Ising model on the stretched triangular lattice, with J₁, J₂, J₃, J₄ and J₆

The infinite stretched triangular lattice consists of the integer points (x, y) with x + y even, with metric R² = x² + 5y². Each site has a spin σ = ±1, and H = Σ J σᵢσⱼ, counting each pair once, with couplings labelled by symmetry class.

class | R² | example | pairs per site
1 | 4 | (0,0) to (2,0) | 1
2 | 6 | (0,0) to (1,1) | 2
3 | 14 | (0,0) to (3,1) | 2
4 | 16 | (0,0) to (4,0) | 1
6 | 24 | (0,0) to (2,2) | 2

Bound the ground-state energy per site, E₀, for (J₁, J₂, J₃, J₄, J₆) = (3, −2, 1, 1, 1), (−12, −2, 5, 8, 12), (−10, 7, 3, 9, 6), (10, 7, −4, 5, −4) and (3, 1, 1, 1, −1).

With spatial averages C = ⟨σᵢσⱼ⟩, the energy per site is E = J₁C₁ + 2J₂C₂ + 2J₃C₃ + J₄C₄ + 2J₆C₆. An inequality that holds in every state of a small cluster can be averaged over all the cluster's symmetry images. That makes it a linear constraint on these moments in any configuration, periodic or not. Below, a, b, c, … are the values on a cluster's sites, in order, and brackets give the classes of their pairs. Each step adds a constraint that the last optimum violates, and minimizes E again. The steps were picked from a wider search, with the final certificate known.

For (3, −2, 1, 1, 1), E = 3C₁ − 4C₂ + 2C₃ + C₄ + 2C₆. Term by term, E ≥ −12 at the moments (C₁, C₂, C₃, C₄, C₆) = (−1, 1, −1, −1, −1).
On the straight row a (0,0), b (1,1), c (2,2) [ab, bc in class 2; ac in 6], ⟨(a−b+c)²⟩ = 3 − 4C₂ + 2C₆ ≥ 1, as the sum is odd, so L₁ = 1 − 2C₂ + C₆ ≥ 0. It was −2 at the last optimum; now linear programming gives E ≥ −8 at (−1, 1, −1, −1, 1).
On the straight row a (−2,0), b (0,0), c (2,0) [ab, bc in 1; ac in 4], (a+b+c)² ≥ 1 gives L₂ = 1 + 2C₁ + C₄ ≥ 0. It was −2; now E ≥ −6 at (−1, 1, −1, 1, 1).
On (1,−1), (0,0), (3,1) [ab in 2; bc in 3; ac in 6], (b+c−a)² ≥ 1 gives L₃ = 1 − C₂ + C₃ − C₆ ≥ 0. It was −2, but (−1, 1/3, −1, 1, −1/3) still reaches −6.
On (−2,0), (0,0), (1,1) [ab in 1; bc in 2; ac in 3], (a+b+c)² ≥ 1 gives L₄ = 1 + C₁ + C₂ + C₃ ≥ 0. It was −2/3; now E ≥ −16/3 at (−1/3, 1/3, −1, −1/3, −1/3).
The certificate is E + 16/3 = (7/3)L₁ + L₂ + (1/3)L₃ + L₄ + (2/3)(1 + C₃), in which no term is negative. From above, a search of periodic cells suggests σ = −1 only where x ≡ 0, 1, 2 mod 6 (6-site cell). Per cell 4 of 6, 4 of 12, 12 of 12, 4 of 6 and 8 of 12 pairs are antiparallel, which matches the optimum, so E₀ = −16/3.
Relative to the ordering energy (a uniformly random configuration’s energy minus this one’s), 16/3, the gap went 125%, 50%, 13%, 13%, 0, and dropping one constraint reopens it to 88% (L₁), 31% (L₂), 13% (L₃) or 13% (L₄). For general couplings the multipliers are (J₁ − 2J₂ − 2J₄ + 2J₆)/3 on L₁, J₄ on L₂, (J₁ − 2J₂ − 2J₄ − 4J₆)/3 on L₃, J₁ − 2J₄ on L₄ and (2J₂ + 6J₃ + 8J₄ + 4J₆ − 4J₁)/3 on (1 + C₃). Varying J₆ alone, the proof holds for 1/2 ≤ J₆ ≤ 5/4.

For (−12, −2, 5, 8, 12), E = −12C₁ − 4C₂ + 10C₃ + 8C₄ + 24C₆. With L₁ to L₄, E ≥ −54 at (1, 0, −1, −1, −1).
On (−2,0), (2,0), (0,2) [ab in 4; ac, bc in 6], (a+b+c)² ≥ 1 gives L₅ = 1 + C₄ + 2C₆ ≥ 0. It was −2; now E ≥ −38 at (1, 0, −1, 1, −1).
On the sites of L₃, (a+b+c)² ≥ 1 gives L₆ = 1 + C₂ + C₃ + C₆ ≥ 0. It was −1; now E ≥ −34 at (1, 1/3, −1, −1/3, −1/3).
On the sites of L₂, (a−b+c)² ≥ 1 gives L₇ = 1 − 2C₁ + C₄ ≥ 0. It was −4/3; now E ≥ −28 at (1, 0, 0, 1, −1).
The certificate is E + 28 = 7L₁ + (7/2)L₅ + 10L₆ + (9/2)L₇ + 3(1 − C₁). Take σ = −1 only where y ≡ 0, 1 mod 4 (4-site cell). Per cell 0 of 4, 4 of 8, 4 of 8, 0 of 4 and 8 of 8 pairs are antiparallel, which matches the optimum, so E₀ = −28.
Relative to the ordering energy, 28, the gap went 93%, 36%, 21%, 0, and dropping one constraint reopens it to 50% (L₁), 14% (L₅), 36% (L₆) or 21% (L₇). The simpler choice of σ = −1 only where x ≡ 0 mod 3 (3-site cell) has moments (−1/3, −1/3, 1, −1/3, −1/3), so the certificate's nonzero terms are L₁ = 4/3, L₆ = 4/3, L₇ = 4/3 and 1 − C₁ = 4/3, and it lies 7·(4/3) + 10·(4/3) + (9/2)·(4/3) + 3·(4/3) = 98/3 above the lower bound.

For (−10, 7, 3, 9, 6), E = −10C₁ + 14C₂ + 6C₃ + 9C₄ + 12C₆. With L₁ to L₇, E ≥ −23 at (0, −1, 0, −1, 0).
On the sites of L₁, (a+b+c)² ≥ 1 gives L₈ = 1 + 2C₂ + C₆ ≥ 0. It was −1; now E ≥ −19 at (0, −1/2, −1/2, −1, 0).
On (0,0), (4,0), (1,1) [ac in 2; bc in 3; ab in 4], (a+b+c)² ≥ 1 gives L₉ = 1 + C₂ + C₃ + C₄ ≥ 0. It was −1; now E ≥ −17 at (1/3, −1/3, −1/3, −1/3, −1/3).
On a (1,−1), b (0,0), c (2,0), d (−1,1), e (3,1) [bc in 1; ab, ac, bd, ce in 2; be, cd in 3; de in 4; ad, ae in 6], ⟨(a+b+c+d+e)²⟩ = 5 + 2C₁ + 8C₂ + 4C₃ + 2C₄ + 4C₆ ≥ 1, so L₁₀ = 2 + C₁ + 4C₂ + 2C₃ + C₄ + 2C₆ ≥ 0. It was −2/3; now E ≥ −16 at (1/2, −1/4, −1/4, 0, −1/2).
The certificate is E + 16 = (7/4)L₅ + 3L₆ + (23/4)L₇ + (5/2)L₈ + (3/2)L₁₀. Take σ = −1 only where 3x − y ≡ 0, 2, 6, 12 mod 16 (8-site cell). Per cell 2 of 8, 10 of 16, 10 of 16, 4 of 8 and 12 of 16 pairs are antiparallel, which matches the optimum, so E₀ = −16.
Relative to the ordering energy, 16, the gap went 44%, 19%, 6.3%, 0, and dropping one constraint reopens it to 15% (L₅), 19% (L₆), 48% (L₇), 31% (L₈) or 6.3% (L₁₀). As C₄ = (1/4)L₅ − L₆ + (1/4)L₇ − (1/2)L₈ + (1/2)L₁₀, any configuration within ε of E₀ has −(1/3)ε ≤ C₄ ≤ (1/3)ε.

For (10, 7, −4, 5, −4), E = 10C₁ + 14C₂ − 8C₃ + 5C₄ − 8C₆. With L₁ to L₁₀, E ≥ −35 at (−1, −1, 1, 1, 1).
On the sites of L₃, (a+b−c)² ≥ 1 gives L₁₁ = 1 + C₂ − C₃ − C₆ ≥ 0. It was −2; now E ≥ −83/5 at (−3/5, −3/5, 1/5, 1/5, 1/5).
On (0,0), (2,0), (1,1) [ab in 1; ac, bc in 2], (a+b+c)² ≥ 1 gives L₁₂ = 1 + C₁ + 2C₂ ≥ 0. It was −4/5; now E ≥ −16 at (0, −1/2, 1/2, −1, 0).
The certificate is E + 16 = (17/4)L₂ + (3/4)L₈ + (3/4)L₉ + (35/4)L₁₁ + (3/2)L₁₂. Take σ = −1 only where 3x − y ≡ 0, 2 mod 8 (4-site cell). Per cell 2 of 4, 6 of 8, 2 of 8, 4 of 4 and 4 of 8 pairs are antiparallel, which matches the optimum, so E₀ = −16.
Relative to the ordering energy, 16, the gap went 119%, 3.8%, 0, and dropping one constraint reopens it to 44% (L₂), 75% (L₁₁) or 3.8% (L₁₂). Dropping just L₈ or L₉ costs nothing. For general couplings the multipliers are (J₁ − J₂ − 3J₃ + 2J₄ + 2J₆)/4 on L₂, (J₂ + 2J₄ + 6J₆ − J₁ − 5J₃)/4 on L₈, (J₂ + 3J₃ + 2J₄ − J₁ − 2J₆)/4 on L₉, (J₂ + 2J₄ − J₁ − 5J₃ − 2J₆)/4 on L₁₁ and (J₁ + J₂ + 3J₃ − 2J₄ − 2J₆)/2 on L₁₂. Varying J₂ alone, the proof holds for 4 ≤ J₂ ≤ 24. Below 4 the structure is beaten by σ = −1 only where x − y ≡ 0 mod 4 (2-site cell), with moments (−1, 0, 0, 1, 1). Above 24 it is beaten by σ = −1 only where x ≡ 0 mod 2 (2-site cell), with moments (1, −1, −1, 1, 1).

For (3, 1, 1, 1, −1), E = 3C₁ + 2C₂ + 2C₃ + C₄ − 2C₆. With L₁ to L₁₂, E ≥ −14/3 at (−1/3, −1/3, −1/3, −1/3, 1).
On the sites of L₅, (a+b−c)² ≥ 1 gives L₁₃ = 1 + C₄ − 2C₆ ≥ 0. It was −4/3; now E ≥ −4 at (−1, 0, 0, 1, 1).
The certificate is E + 4 = (1/2)L₂ + 2L₄ + (1/2)L₁₃ + (1 − C₆). Take σ = −1 only where x − y ≡ 0 mod 4 (2-site cell). Per cell 2 of 2, 2 of 4, 2 of 4, 0 of 2 and 0 of 4 pairs are antiparallel, which matches the optimum, so E₀ = −4.
Relative to the ordering energy, 4, the gap went 17%, 0, and dropping one constraint reopens it to 13% (L₄) or 17% (L₁₃). Dropping just L₂ costs nothing. For general couplings the multipliers are (J₁ − J₂ − J₃)/2 on L₂, J₂ + J₃ on L₄, J₂ − J₃ on L₁₁, (J₂ + J₃ + 2J₄ − J₁)/2 on L₁₃ and J₁ − 2J₂ − 2J₄ − 2J₆ on (1 − C₆). Varying J₃ alone, the proof holds for 0 ≤ J₃ ≤ 1.

The searches whose results were kept took 0.4 s.